Moment bounds for ions of spin 1/2 and 1 bridged by a radical ligand

The cluster has four orbitals and four electrons, with model parameters in eV:
- ion A: orbital d₁ at ε = −4.5; U = 6
- ligand L: orbital π at ε = −0.5; U = 3
- ion B: orbitals d₁ and d₂ at ε = −8.5; U = 6, J = 1
Each atom has Σ εᵢnᵢ + U Σ nᵢ↑nᵢ↓, plus Kanamori's (U − 5J/2)nᵢnⱼ − 2J Sᵢ·Sⱼ + J(c†ᵢ↑c†ᵢ↓cⱼ↓cⱼ↑ + h.c.) for each pair of its orbitals. The hopping −t Σσ (c†ᵢσ cⱼσ + h.c.) has t = 0.5 for A(d₁)–L(π) and B(d₁)–L(π); t = 0.1 for A(d₁)–B(d₁).

E(S) is this finite model's lowest energy with total spin S, measured from −19 eV, the rounded minimum without hopping. Do high-degree operators on single atoms or bilinears between atoms give the better lower bound?

Bounds are rounded outwards (lower ones down, upper ones up, after a tiny safety margin that can shift even round values). Gaps and percentages come from the printed numbers, and those marked ≤ are rounded up.

Writing n(s) for n electrons with spin s, the interacting atoms have these lowest energies at and near their fillings:
- A: 0(0) at 0; 1(1/2) at −4.5; 2(0) at −3
- L: 0(0) at 0; 1(1/2) at −0.5; 2(0) at 2
- B: 1(1/2) at −8.5; 2(0) at −12; 2(1) at −14; 3(1/2) at −12.5

Without hopping, a lowest state has 1(1/2) on A, 1(1/2) on L and 2(1) on B, at −4.5 − 0.5 − 14. With it, numerical eigenvectors give E(0) ≤ −0.22640, E(1) ≤ −0.40294 and E(2) ≤ 0.0001. For certified lower bounds we minimize ⟨H⟩ over symmetric moments that make ⟨X†Y⟩ positive semidefinite for X and Y in one list for the whole cluster, in a state annihilated by Σnᵢ − 4, by the total Sᶻ − S and S⁺, and by operators that lead to an impossible sector. The list always has 1, c, c† and the bilinears within each atom.

One route adds the bilinears between atoms, which gives the D, Q and G conditions. The other makes each interacting atom's density matrix positive, and adds the spin-½ parts of its cubic operators c†cc and quintic ones c†c†ccc, with adjoints, in which just one orbital, a hopping one, appears an odd number of times. For example, with B's orbitals numbered in order, the commutator of c₁↑ with that atom's energy is −8.5c₁↑ + 6n₁↓c₁↑ + 3n₂↑c₁↑ + 4n₂↓c₁↑ − S⁻₂c₁↓ + c†₁↓c₂↓c₂↑. Spin dressing adds Sᶻc↑ + S⁻c↓, with an ion's spin and another atom's hopping electron.

constraints | moments for each S | seconds | E(0) ≥ | E(1) ≥ | gap/|E(1)|
atomic density matrices | 32, 59 | 0.1 | −1.415 | −1.303 | 223%
those + cubic | 53, 101 | 0.1 | −0.504 | −0.4179 | 3.7%
those + cubic + quintic | 69, 133 | 0.2 | −0.501 | −0.4174 | 3.6%
DQG | 53, 114 | 0.1 | −0.2627 | −0.40295 | ≤0.01%
DQG + atomic density matrices | 56, 119 | 0.1 | −0.2602 | −0.40295 | ≤0.01%
both routes | 81, 169 | 0.2 | −0.2301 | −0.40295 | ≤0.01%
both + spin dressing | 106, 229 | 0.2 | −0.22656 | −0.40295 | ≤0.01%

For the triplet, which hopping takes down to −0.403 eV, DQG ends within 0.01 meV, while the atomic route leaves 14.46 meV. The trial states put the singlet 176.54 meV above the triplet, and the table proves at least 176.38 meV. These are some uncertified optimal moments for S = 1, each rounded on its own, where a hop is Σσ (c†c + h.c.).

mean of | first row | with cubic | DQG | last row | trial state, symmetrized
electrons in A(d₁) | 1.000 | 1.058 | 1.064 | 1.064 | 1.064
electrons in L(π) | 1.000 | 0.891 | 0.890 | 0.890 | 0.890
electrons in B(d₁) | 1.000 | 1.051 | 1.046 | 1.046 | 1.046
electrons in B(d₂) | 1.000 | 1.000 | 1.000 | 1.000 | 1.000
spin squared on A | 0.750 | 0.694 | 0.690 | 0.690 | 0.690
spin squared on B | 1.952 | 1.922 | 1.929 | 1.929 | 1.929
hop A(d₁)–L(π) | 1.591 | 0.900 | 0.872 | 0.872 | 0.872
hop A(d₁)–B(d₁) | 0.000 | 0.136 | 0.113 | 0.113 | 0.113
hop L(π)–B(d₁) | 1.109 | 0.584 | 0.569 | 0.569 | 0.569
spin product of A and B | 0.060 | 0.282 | 0.376 | 0.376 | 0.376

Scaling every hopping changes the comparison as follows.

S | factor | E(S) ≤ | with cubic | gap | DQG | gap
0 | 0.25 | −0.0148 | −0.0356 | 141% | −0.0178 | 20%
0 | 0.5 | −0.0585 | −0.1389 | 137% | −0.0699 | 19%
0 | 2 | −0.8357 | −1.547 | 85% | −0.8925 | 6.8%
0 | 4 | −2.8186 | −4.035 | 43% | −2.8383 | 0.70%
1 | 0.25 | −0.027645 | −0.0287 | 3.8% | −0.027646 | ≤0.01%
1 | 0.5 | −0.10859 | −0.1129 | 4.0% | −0.10860 | ≤0.01%
1 | 2 | −1.31294 | −1.3519 | 3.0% | −1.31295 | ≤0.01%
1 | 4 | −3.64194 | −3.7009 | 1.6% | −3.64195 | ≤0.01%